Ground-state phase diagram of the Ising model on the strained honeycomb lattice

The infinite strained honeycomb lattice has sites (0,0), (0,2), repeated with periods (1,3) and (−1,3), with metric R² = 4x² + y². Each site has a spin σ = ±1, and H = Σ J σᵢσⱼ − Σ h σᵢ, counting each pair once, with couplings labelled by symmetry class.

class | R² | example | pairs per site
1 | 4 | (0,0) to (0,2) | 1/2
2 | 5 | (1,−1) to (0,0) | 1
5 | 20 | (0,0) to (2,2) | 1

Bound the ground-state energy per site, E₀, for all real J₁, J₂, J₅ and h.

With spatial averages M = ⟨σ⟩ and C = ⟨σᵢσⱼ⟩, the energy per site is E = −hM + (1/2)J₁C₁ + J₂C₂ + J₅C₅. An inequality that holds in every state of a small cluster can be averaged over all the cluster's symmetry images. That makes it a linear constraint on these moments in any configuration, periodic or not. Below, a, b, c, … are the values on a cluster's sites, in order, and brackets give the classes of their pairs. A star marks the image under reversal of all spins.

On the pair a (0,0), b (2,2) [in class 5], L₁ = ⟨(1−a)(1−b)⟩ = 1 − 2M + C₅ ≥ 0.
On (1,−1), (0,0) [in class 2], L₂ = ⟨(1−a)(1−b)⟩ = 1 − 2M + C₂ ≥ 0.
On (0,0), (0,2) [in class 1], L₃ = ⟨(1−a)(1−b)⟩ = 1 − 2M + C₁ ≥ 0.
On the 4-site cluster a (0,2), b (0,0), c (1,−1), d (2,0) [ab in class 1; bc, cd in 2; da in 5], one of a = b, b = c, c = d, d ≠ a must fail. Their failure rates obey (1 − C₁)/2 + 2(1 − C₂)/2 + (1 + C₅)/2 ≥ 1, or L₄ = 2 − C₁ − 2C₂ + C₅ ≥ 0.
On the sites of L₄, one of a = b, b ≠ c, c ≠ d, d ≠ a must fail. Their failure rates obey (1 − C₁)/2 + 2(1 + C₂)/2 + (1 + C₅)/2 ≥ 1, or L₅ = 2 − C₁ + 2C₂ + C₅ ≥ 0.
On a (1,−1), b (2,0), c (0,2), d (0,0) [cd in 1; ab, da in 2; bc in 5], one of a = b, b = c, c ≠ d, d = a must fail. Their failure rates obey 2(1 − C₂)/2 + (1 − C₅)/2 + (1 + C₁)/2 ≥ 1, or L₆ = 2 + C₁ − 2C₂ − C₅ ≥ 0.
On a (0,2), b (2,0), c (1,−1), d (0,0) [da in 1; bc, cd in 2; ab in 5], one of a = b, b ≠ c, c ≠ d, d ≠ a must fail. Their failure rates obey (1 − C₅)/2 + 2(1 + C₂)/2 + (1 + C₁)/2 ≥ 1, or L₇ = 2 + C₁ + 2C₂ − C₅ ≥ 0.
On a (1,−3), b (1,−1), c (0,0), d (2,0), e (0,2), add these lines, whose means follow the arrows:
  −(a + b + c + d) → −4M
  ab + ce → 2C₁
  3bd + bc → 4C₂
  −3de → −3C₅
  ac + ad − 2be → 0, in a further class 3, with R² = 13
Over 2⁵ states the least sum is −5, so L₈ = 5 − 4M + 2C₁ + 4C₂ − 3C₅ ≥ 0.
On a (−1,−3), b (1,−3), c (−1,−1), d (1,−1), e (−2,0), f (0,0), g (2,0), k (−2,2), l (0,2), m (2,2), o (−1,3), p (1,3), add:
  −(a + b + c + d + e + g + k + m) − 2(f + l + o + p) → −16M
  3(ac + bd) + 2fl + ek + gm → 10C₁
  3(cf + df + lo + lp) + 2(ce + dg + ko + mp) → 20C₂
  −(el + gl) − 2(fk + fm) − 3(ad + bc) → −12C₅
  2(ae + bg) − (af + bf + eo + gp) → 0, in class 3
  2op − 2ab → 0, in a further class 4, with R² = 16
Over 2¹² states the least sum is −22, so L₉ = 11 − 8M + 5C₁ + 10C₂ − 6C₅ ≥ 0.

These and their starred images, with the obvious 1 − C₁ ≥ 0 and 1 − C₅ ≥ 0, enclose a polytope with 15 vertices, listed here up to reversal. As E is linear, its least value at a vertex bounds E₀ from below.

vertex | k with Lₖ = 0 | M | C₁ | C₂ | C₅ | E
I | 1, 2, 3, 4, 6 | 1 | 1 | 1 | 1 | (J₁ + 2J₂ + 2J₅ − 2h)/2
II | 1, 1*, 2, 2*, 3, 3*, 5, 7 | 0 | −1 | −1 | −1 | (−J₁ − 2J₂ − 2J₅)/2
III | 1, 1*, 4, 5 | 0 | 1 | 0 | −1 | (J₁ − 2J₅)/2
IV | 2, 2*, 5, 7, 8, 8*, 9, 9* | 0 | 1 | −1 | 1 | (J₁ − 2J₂ + 2J₅)/2
V | 1, 1*, 3, 3*, 4, 6 | 0 | −1 | 1 | −1 | (2J₂ − J₁ − 2J₅)/2
VI | 3, 3*, 6, 7, 8, 8*, 9, 9* | 0 | −1 | 0 | 1 | (2J₅ − J₁)/2
VII | 1, 2, 5 | 1/3 | 1 | −1/3 | −1/3 | (3J₁ − 2J₂ − 2J₅ − 2h)/6
VIII | 2, 3, 8 | 1/2 | 0 | 0 | 1 | (2J₅ − h)/2
IX | 2, 3, 8, 9 | 1/3 | −1/3 | −1/3 | 5/9 | (10J₅ − 3J₁ − 6J₂ − 6h)/18
X | 2, 3, 7, 9 | 1/7 | −5/7 | −5/7 | −1/7 | (−5J₁ − 10J₂ − 2J₅ − 2h)/14

Periodic structures realize these:
I: σ = +1 everywhere.
II: σ = −1 only where y ≡ 2 mod 3 (2-site cell).
III: σ = −1 only where 3x − y ≡ 0, 10 mod 12 (4-site cell).
IV: σ = −1 only where x ≡ 0 mod 2 (4-site cell).
V: σ = −1 only where y ≡ 0, 5 mod 6 (4-site cell).
VI: σ = −1 only where x + y ≡ 0 mod 4 (4-site cell).
VII: σ = −1 only where x ≡ 0 mod 3 (6-site cell).
VIII: σ = −1 only at (0,0), (2,2), with periods (2,6), (−2,6) (8-site cell).
IX: σ = −1 only at (1,−3), (3,−1), (0,0), (2,2), (4,2), (2,6), with periods (3,9), (−3,9) (18-site cell).

No structure was found for X, so the bounds do not meet everywhere. At h = 1, J₁ = 2, J₂ = 2, J₅ = −1, for example, X and II give −15/7 ≤ E₀ ≤ −2, a gap of 2.9% of the range of the realized vertices' energies (starred ones included), −2 to 3. A structure found away from the vertices narrows this gap. A realized vertex is a ground state wherever no adjacent vertex (in brackets) is lower, for example:
VII: 2J₂ + 2J₅ ≥ h (I), h ≥ 3J₁ + 2J₂ + 2J₅ (II), J₂ + h ≥ 2J₅ (III), 4J₅ + h ≥ 2J₂ (IV).
VIII: J₁ + 2J₂ ≥ h (I), J₁ + h ≥ 2J₂ (IV), h ≥ J₁ (VI), 3h ≥ 3J₁ + 6J₂ + 8J₅ (IX).
IX: 6J₁ + 4J₅ + 3h ≥ 6J₂ (IV), 3J₂ + 4J₅ + 3h ≥ 3J₁ (VI), 3J₁ + 6J₂ + 8J₅ ≥ 3h (VIII), 3h ≥ 3J₁ + 6J₂ + 11J₅ (X).

The last table starts from the box in which each moment has its own range, and admits the Lₖ by cluster size. It counts the region's vertices and those that a structure realizes. The searches whose results were kept took 0.5 s.

inequalities | vertices | realized | relative volume
none | 16 | 2 | 5.19
up to 2 sites | 9 | 5 | 1.30
up to 4 sites | 11 | 9 | 1.01
up to 5 sites | 13 | 11 | 1.001
up to 12 sites | 15 | 13 | 1.000